Bounds on LiHe₂H⁶⁺ (line, R = 1.25 bohr) carried over from other molecules

Two electrons move in the continuum around fixed nuclei: Li, H, He(1) and He(2) lie on a line in that order, with spacing R, where R = 1.25. In atomic units Ĥ = h₁ + h₂ + 1/r₁₂, with h = −∇²/2 − 3/r_Li − 1/r_H − 2/r_He(1) − 2/r_He(2). Energies omit the nuclear repulsion, 2/1.25 + 3/1.25 + 4/1.25 + 2/2.5 + 6/2.5 + 6/3.75 = 12. The point group is C∞v, of whose rotations about the z axis only multiples of 45° are used to sort the states. How well do certified results for other charges and sizes bound the energy E of its lowest singlet and triplet, with no new integral?

Bounds are rounded outwards (lower ones down, upper ones up), with L/κ and its weighted sum rounded down. Percentages come from the printed numbers.

Let another molecule have the certified lower bound L, and fit on some of these centres when enlarged κ times. Scaling gives κT − ΣZ/r + 1/r₁₂ ≥ L/κ with its charges Z, where T is the kinetic energy. From a library of solved molecules of comparable charge and size, a linear program picks some, with weights w that use no more repulsion than Ĥ has (Σw ≤ 1), and leave a share t = 1 − Σwκ ≥ 0 of T. If charges totalling z are still missing, they and tT are bounded like a hydrogenic atom, which costs z²/t for singlets and 5z²/(8t) for triplets. Then E is at least Σ wL/κ less that cost. Each row names a molecule, its charges and the centres that it is put on, and κ is the first two centres' distance here over that in the molecule (rounded up if irrational).

singlets of diatomics | L | κ | Z at Li | Z at H | Z at He(1) | Z at He(2) | L/κ | w
Be₂⁶⁺ (4, 4) on Li, He(1) | −18.805 | 2.5/2.5 = 1 | 4 | 0 | 4 | 0 | −18.805 | 0.3125
Be₂⁶⁺ (4, 4) on Li, He(2) | −18.805 | 3.75/2.5 = 1.5 | 4 | 0 | 0 | 4 | −12.537 | 0.25
Be₂⁶⁺ (4, 4) on H, He(2) | −18.805 | 2.5/2.5 = 1 | 0 | 4 | 0 | 4 | −18.805 | 0.0625
C₂¹⁰⁺ (6, 6) on Li, H | −44.857 | 1.25/1.25 = 1 | 6 | 6 | 0 | 0 | −44.857 | 0.125
C₂¹⁰⁺ (6, 6) on He(1), He(2) | −44.857 | 1.25/1.25 = 1 | 0 | 0 | 6 | 6 | −44.857 | 0.125
weighted sum |  | 1 | 3 | 1 | 2 | 2 | −21.4004 | 0.875

No charge is missing, so E ≥ −21.4004.

singlets of up to three centres | L | κ | Z at Li | Z at H | Z at He(1) | Z at He(2) | L/κ | w
BeLiH⁶⁺ (3, 1, 4) on He(2), He(1), Li | −16.666 | 1.25/1 = 1.25 | 4 | 0 | 1 | 3 | −13.333 | 0.42
Li₂He⁶⁺ (3, 2, 3) on He(2), He(1), Li | −13.951 | 1.25/1 = 1.25 | 3 | 0 | 2 | 3 | −11.161 | 0.12
Li₂H⁵⁺ (3, 1, 3) on Li, H, He(1) | −11.260 | 1.25/2 = 0.625 | 3 | 1 | 3 | 0 | −18.016 | 0.08
Be₂Li⁹⁺ (4, 3, 4) on Li, H, He(1) | −23.817 | 1.25/1.25 = 1 | 4 | 3 | 4 | 0 | −23.817 | 0.18
Be₃¹⁰⁺ (4, 4, 4) on H, He(1), He(2) | −27.140 | 1.25/1.25 = 1 | 0 | 4 | 4 | 4 | −27.140 | 0.095
weighted sum |  | 1 | 3 | 1 | 2 | 2 | −15.2459 | 0.895

No charge is missing, so E ≥ −15.2459.

singlets of up to four centres | L | κ | Z at Li | Z at H | Z at He(1) | Z at He(2) | L/κ | w
BeLiH⁶⁺ (1, 3, 4) on He(2), He(1), Li | −17.355 | 1.25/1 = 1.25 | 4 | 0 | 3 | 1 | −13.884 | 0.25
He₃H⁵⁺ (2, 2, 1, 2) on He(2), He(1), H, Li | −6.536 | 1.25/2.5 = 0.5 | 2 | 1 | 2 | 2 | −13.072 | 0.25
LiHeH₂⁵⁺ (3, 1, 1, 2) on Li, H, He(1), He(2) | −10.851 | 1.25/1.25 = 1 | 3 | 1 | 1 | 2 | −10.851 | 0.25
Li₂He₂⁸⁺ (3, 2, 2, 3) on Li, H, He(1), He(2) | −17.565 | 1.25/1 = 1.25 | 3 | 2 | 2 | 3 | −14.052 | 0.25
weighted sum |  | 1 | 3 | 1 | 2 | 2 | −12.9648 | 1

No charge is missing, so E ≥ −12.9648. From above, the library's best singlet trial function for this shape, that of LiHeH₂⁵⁺ (3, 1, 2, 1) on Li, H, He(1), He(2), with κ = 1, has T ≤ 6.764, 1/r₁₂ ≤ 1.348 and Σ1/r ≥ 4.916 at Li, 1.857 at H, 1.038 at He(1) and 0.607 at He(2), so E ≤ 6.764 + (1.348 − 3·4.916 − 1.857 − 2·1.038 − 2·0.607) ≤ −11.783.

triplets of diatomics | L | κ | Z at Li | Z at H | Z at He(1) | Z at He(2) | L/κ | w
LiHe³⁺ (3, 2) on He(2), He(1) | −8.111 | 1.25/2.5 = 0.5 | 0 | 0 | 2 | 3 | −16.222 | 0.05
BLi⁶⁺ (5, 3) on Li, He(1) | −19.815 | 2.5/2.5 = 1 | 5 | 0 | 3 | 0 | −19.815 | 13/24
BLi⁶⁺ (5, 3) on He(2), H | −19.815 | 2.5/2.5 = 1 | 0 | 3 | 0 | 5 | −19.815 | 1/3
B₂⁸⁺ (5, 5) on Li, He(1) | −29.508 | 2.5/2 = 1.25 | 5 | 0 | 5 | 0 | −23.607 | 1/24
B₂⁸⁺ (5, 5) on Li, He(2) | −29.508 | 3.75/2 = 1.875 | 5 | 0 | 0 | 5 | −15.738 | 1/60
CBe⁸⁺ (6, 4) on He(2), He(1) | −33.279 | 1.25/1.25 = 1 | 0 | 0 | 4 | 6 | −33.279 | 1/60
weighted sum |  | 1 | 3 | 1 | 2 | 2 | −19.9498 | 1

No charge is missing, so E ≥ −19.9498.

triplets of up to three centres | L | κ | Z at Li | Z at H | Z at He(1) | Z at He(2) | L/κ | w
Li₂He⁶⁺ (3, 2, 3) on He(2), He(1), Li | −13.885 | 1.25/1 = 1.25 | 3 | 0 | 2 | 3 | −11.108 | 3/13
BeLiH⁶⁺ (4, 1, 3) on He(2), He(1), Li | −16.026 | 1.25/1 = 1.25 | 3 | 0 | 1 | 4 | −12.821 | 4/13
BeLiHe⁷⁺ (4, 2, 3) on Li, H, He(1) | −17.266 | 1.25/1.5 = 5/6 | 4 | 2 | 3 | 0 | −20.720 | 3/13
Be₃¹⁰⁺ (4, 4, 4) on Li, H, He(1) | −26.610 | 1.25/1.25 = 1 | 4 | 4 | 4 | 0 | −26.610 | 3/26
Be₃¹⁰⁺ (4, 4, 4) on H, He(1), He(2) | −26.610 | 1.25/1.25 = 1 | 0 | 4 | 4 | 4 | −26.610 | 1/52
weighted sum |  | 1 | 3 | 1 | 2 | 2 | −14.8720 | 47/52

No charge is missing, so E ≥ −14.8720.

triplets of up to four centres | L | κ | Z at Li | Z at H | Z at He(1) | Z at He(2) | L/κ | w
BeHe₂⁶⁺ (2, 2, 4) on He(2), He(1), Li | −15.348 | 1.25/1 = 1.25 | 4 | 0 | 2 | 2 | −12.279 | 4/13
HeH₃³⁺ (2, 1, 1, 1) on Li, H, He(1), He(2) | −4.005 | 1.25/3 = 5/12 | 2 | 1 | 1 | 1 | −9.612 | 3/13
LiHeH₂⁵⁺ (3, 1, 1, 2) on Li, H, He(1), He(2) | −10.147 | 1.25/1.25 = 1 | 3 | 1 | 1 | 2 | −10.147 | 2/39
LiHeH₂⁵⁺ (3, 1, 2, 1) on Li, H, He(1), He(2) | −10.818 | 1.25/1.25 = 1 | 3 | 1 | 2 | 1 | −10.818 | 2/39
Li₃He⁹⁺ (3, 3, 2, 3) on He(2), He(1), H, Li | −20.178 | 1.25/1 = 1.25 | 3 | 2 | 3 | 3 | −16.143 | 1/3
weighted sum |  | 1 | 3 | 1 | 2 | 2 | −12.4525 | 38/39

No charge is missing, so E ≥ −12.4525. From above, the library's best triplet trial function for this shape, that of LiHeH₂⁵⁺ (3, 1, 2, 1) on Li, H, He(1), He(2), with κ = 1, has T ≤ 6.553, 1/r₁₂ ≤ 0.439 and Σ1/r ≥ 3.413 at Li, 1.750 at H, 2.392 at He(1) and 1.033 at He(2), so E ≤ 6.553 + (0.439 − 3·3.413 − 1.750 − 2·2.392 − 2·1.033) ≤ −11.847.

Solving this system directly shows the losses. In brackets is each bound's distance from the direct upper bound, relative to the ionization energy (the ion's ground energy, from a separate trial function, less this level's upper bound: −6.679 + 12.007 = 5.328 for ¹Σ⁺, −6.679 + 11.973 = 5.294 for ³Σ⁺):

spin | direct enclosure | direct, without electron repulsion | carried lower bounds | carried upper bound
singlet | [−12.00888, −12.00705] | −13.362 (25%) | −21.4004 (176%), −15.2459 (61%), −12.9648 (18%) | −11.783 (4.2%)
triplet | [−11.973503, −11.973336] | −12.374 (7.6%) | −19.9498 (151%), −14.8720 (55%), −12.4525 (9.1%) | −11.847 (2.4%)